Certifying the spin gap of a cube in the Hubbard model

The eight sites have one orbital each, and the 12 bonds are 1–2–3–4, 5–6–7–8, 1–4, 1–5, 2–6, 3–7, 4–8 and 5–8. The Hamiltonian is H = −t Σ hᵢⱼ + U Σ nᵢ↑nᵢ↓, where hᵢⱼ = Σσ (c†ᵢσ cⱼσ + h.c.) hops along a bond. Here t = 1 and U = 2, so energies are in units of t.

For seven electrons in this finite lattice model, E(S) is the lowest energy with total spin S. Which spin lies lowest, and by how much?

Bounds are rounded outwards (lower ones down, upper ones up, after a tiny safety margin that can shift even round values). Gaps and percentages come from the rounded numbers.

The one-electron levels are ±3 and ±1 (three times), so seven free electrons leave an open shell, with five in the three orbitals at −1. That level is spanned by |3⟩ + |4⟩ − |5⟩ − |6⟩, |1⟩ − |3⟩ + |5⟩ − |7⟩ and |2⟩ + |3⟩ − |5⟩ − |8⟩.

S | multiplets | free electrons | E(S) ≤ (numerical eigenvector)
1/2 | 2,352 | −11.00 | −8.433
3/2 | 1,344 | −9.00 | −7.098
5/2 | 216 | −7.00 | −5.662
7/2 | 8 | −3.00 | −2.999

The trial states suggest Δ = E(3/2) − E(1/2) ≈ 1.335, but a positive lower bound on Δ needs a lower bound on E(3/2) above −8.433. We minimize ⟨H⟩ over moments for which ⟨A†B⟩ is a positive semidefinite matrix, and verify the dual solution in interval arithmetic. The sector enters as ⟨A†Z⟩ = 0 for Z = Σnᵢ − 7 and the total Sᶻ − S and S⁺, which annihilate a multiplet's top state. Moments are averaged over the 48 permutations of the sites that preserve H. Rung 0 draws A and B from 1, cᵢσ, nᵢ, nᵢ↑nᵢ↓, cᵢ↑cᵢ↓ and the spins Sᵢ, and each later rung adds a family, all together with adjoints, spin-rotated images and i ↔ j.

rung | added | moments | seconds | E(1/2) ≥ | E(3/2) ≥ | Δ ≥ | Δ ≤
0 | – | 33 and 33 | 0.1 | −11.001 | −9.001 | −0.568 | 3.903
1 | nᵢ↓cᵢ↑ on the 8 sites | 45 and 45 | 0.1 | −9.123 | −7.956 | 0.477 | 2.025
2 | Sᶻᵢcⱼ↑ + S⁻ᵢcⱼ↓ on the 12 bonds | 82 and 82 | 0.3 | −8.837 | −7.519 | 0.914 | 1.739
3 | Sᶻᵢcₖ↑ + S⁻ᵢcₖ↓ on the 12 pairs i, k two bonds apart | 141 and 141 | 0.6 | −8.742 | −7.444 | 0.989 | 1.644
4 | c†ⱼ↓cᵢ↑cᵢ↓ on the 12 bonds | 206 and 206 | 0.9 | −8.728 | −7.437 | 0.996 | 1.630
5 | nᵢcⱼ↑ on the 12 bonds | 287 and 287 | 1.9 | −8.682 | −7.409 | 1.024 | 1.584
6 | c†ᵢσ cⱼσ′ and cᵢσ cⱼσ′ on the 12 bonds | 327 and 327 | 2.6 | −8.674 | −7.406 | 1.027 | 1.576

Rung 1 is the first to prove Δ > 0, and the last bracket is 41% as wide as the expected gap. For the other spins, rung 0 without the condition on S⁺ gives E(S) ≥ −7.001 for all S ≥ 5/2. So the ground state is a doublet, and these bounds put every other spin at least 1.027 higher. Here the sectors are small enough for verified Cholesky factorizations of H − E. With the numerical eigenvectors they give −8.4333 ≤ E(1/2) ≤ −8.4332 and −7.0982 ≤ E(3/2) ≤ −7.0981, so 1.3350 ≤ Δ ≤ 1.3352. The differences of each rung's two lower bounds, 1.167, 1.318, 1.298, 1.291, 1.273 and 1.268 from rung 1 on, are only estimates. At rung 6, a rotation-invariant mixture with only ⟨S²⟩ ≥ 15/4 has 159 moments and gives E(3/2) ≥ −8.710, a loss of 1.304. Keeping Sᶻ = 3/2 but dropping the condition on S⁺ gives −7.406, with no loss at these digits.

Some uncertified moments at rung 6, beside the symmetry-averaged trial states', are:

moment | S = 1/2, optimum | S = 1/2, trial | S = 3/2, optimum | S = 3/2, trial
⟨Sᶻ₁⟩ | 0.062 | 0.062 | 0.188 | 0.188
⟨h₁₂⟩ | 0.871 | 0.881 | 0.726 | 0.722
electrons per orbital at −3.000 | 1.975 | 1.968 | 1.956 | 1.962
electrons per orbital at −1.000 | 1.600 | 1.624 | 1.319 | 1.312
electrons per orbital at 1.000 | 0.065 | 0.046 | 0.356 | 0.359
electrons per orbital at 3.000 | 0.028 | 0.021 | 0.017 | 0.025

For other values of U the first rungs give these lower bounds on Δ.

U | E(1/2) ≤ | E(3/2) ≤ | difference | rung 1 | rung 2 | rung 3 | rung 4 | rung 5 | rung 6
−8 | −28.911 | −23.012 | 5.899 | 4.617 | 4.729 | 4.825 | 4.882 | 5.397 | 5.401
−2 | −14.433 | −12.164 | 2.269 | 1.718 | 1.764 | 1.820 | 1.839 | 2.062 | 2.076
1 | −9.608 | −7.963 | 1.645 | 1.170 | 1.421 | 1.459 | 1.461 | 1.482 | 1.483
4 | −6.691 | −5.815 | 0.876 | −0.507 | 0.166 | 0.292 | 0.310 | 0.363 | 0.368
8 | −4.911 | −4.447 | 0.464 | −1.406 | −0.513 | −0.334 | −0.307 | −0.196 | −0.191
16 | −3.733 | −3.489 | 0.244 | −1.783 | −0.854 | −0.650 | −0.616 | −0.452 | −0.448